Shooting with a truncated series for a quadratic-plus-quartic potential in three dimensions

(a) A particle in three dimensions has H = −∇² + V with V = r⁴/4 + 4r² (ħ²/2m = 1). E₀ is its lowest energy with angular momentum ℓ = 1. Enclose E₀ with a few terms of a Taylor series.
(b) As in (a), with ℓ = 3.

Bounds are rounded outwards (lower ones down, upper ones up). Gaps and percentages come from the rounded numbers as printed.

(a) Writing ψ = rYf(r), with Y a spherical harmonic, makes f a radial function in 5 dimensions, with ∇²f = f″ + 4f′/r and weight r⁴.

Solve (H − E)Pφ = 0 by a series P = Σcₙrⁿ with c₀ = 1, and cut it off, leaving (H − E)Pφ = Rφ. If P > 0 and R ≥ 0, Barta's inequality gives E₀ ≥ E. If R ≤ 0 up to a first zero of P, then Pφ cut off there is a trial state, and E₀ ≤ E.

With E = 52/5 and φ = e^(−5r²/4), n(n + 3)cₙ = (5n − 79/10)cₙ₋₂ − (9/4)cₙ₋₄ + (1/4)cₙ₋₆. So c₂ = (21/10)/10 = 21/100 and c₄ = (2541/1000 − 9/4)/28 = 291/28000. Stopping there,
  P = 291r⁴/28000 + 21r²/100 + 1 > 0
  R = 291r⁸/112000 + 3261r⁶/112000 + 2011r⁴/280000 ≥ 0
so E₀ ≥ 52/5 = 10.4.

With E = 32/3 and φ = e^(−r²), n(n + 3)cₙ = (4n − 26/3)cₙ₋₂ + (1/4)cₙ₋₆. So c₂ = (−2/3)/10 = −1/15 and c₄ = (−22/45)/28 = −11/630. Stopping there,
  P(3) = 1 − 3/5 − 99/70 < 0
  −R = 11r⁸/2520 + r⁶/60 + 67r⁴/3780 ≥ 0 up to r = 3
so E₀ ≤ 32/3 < 10.667.

So 10.400 ≤ E₀ ≤ 10.667, a gap of 2.5% of the height above the bottom of the well. Numerically (uncertified) E₀ ≈ 10.4948. On the same scale the lower bound misses it by 0.90%, and the upper by 1.6%.

(b) Writing ψ = r³Yf(r), with Y a spherical harmonic, makes f a radial function in 9 dimensions, with ∇²f = f″ + 8f′/r and weight r⁸.

With E = 19 and φ = e^(−5r²/4), n(n + 7)cₙ = (5n − 13/2)cₙ₋₂ − (9/4)cₙ₋₄ + (1/4)cₙ₋₆. So c₂ = (7/2)/18 = 7/36 and c₄ = (21/8 − 9/4)/44 = 3/352. Stopping there,
  P = 3r⁴/352 + 7r²/36 + 1 > 0
  R = 3r⁸/1408 + 373r⁶/12672 + 9r⁴/704 ≥ 0
so E₀ ≥ 19.

With E = 39/2 and φ = e^(−r²), n(n + 7)cₙ = (4n − 19/2)cₙ₋₂ + (1/4)cₙ₋₆. So c₂ = (−3/2)/18 = −1/12, c₄ = (−13/24)/44 = −13/1056 and c₆ = (−377/2112 + 1/4)/78 = 151/164736. Stopping there,
  P(3) = 1 − 3/4 − 351/352 + 12231/18304 < 0
  −R = −151r¹⁰/658944 + 13r⁸/4224 + 23r⁶/109824 = r⁸(13/4224 − 151r²/658944) + 23r⁶/109824 ≥ 0 up to r = 3
so E₀ ≤ 39/2 = 19.5.

So 19.00 ≤ E₀ ≤ 19.50, a gap of 2.6% of the height above the bottom of the well. Numerically (uncertified) E₀ ≈ 19.339. On the same scale the lower bound misses it by 1.8%, and the upper by 0.83%.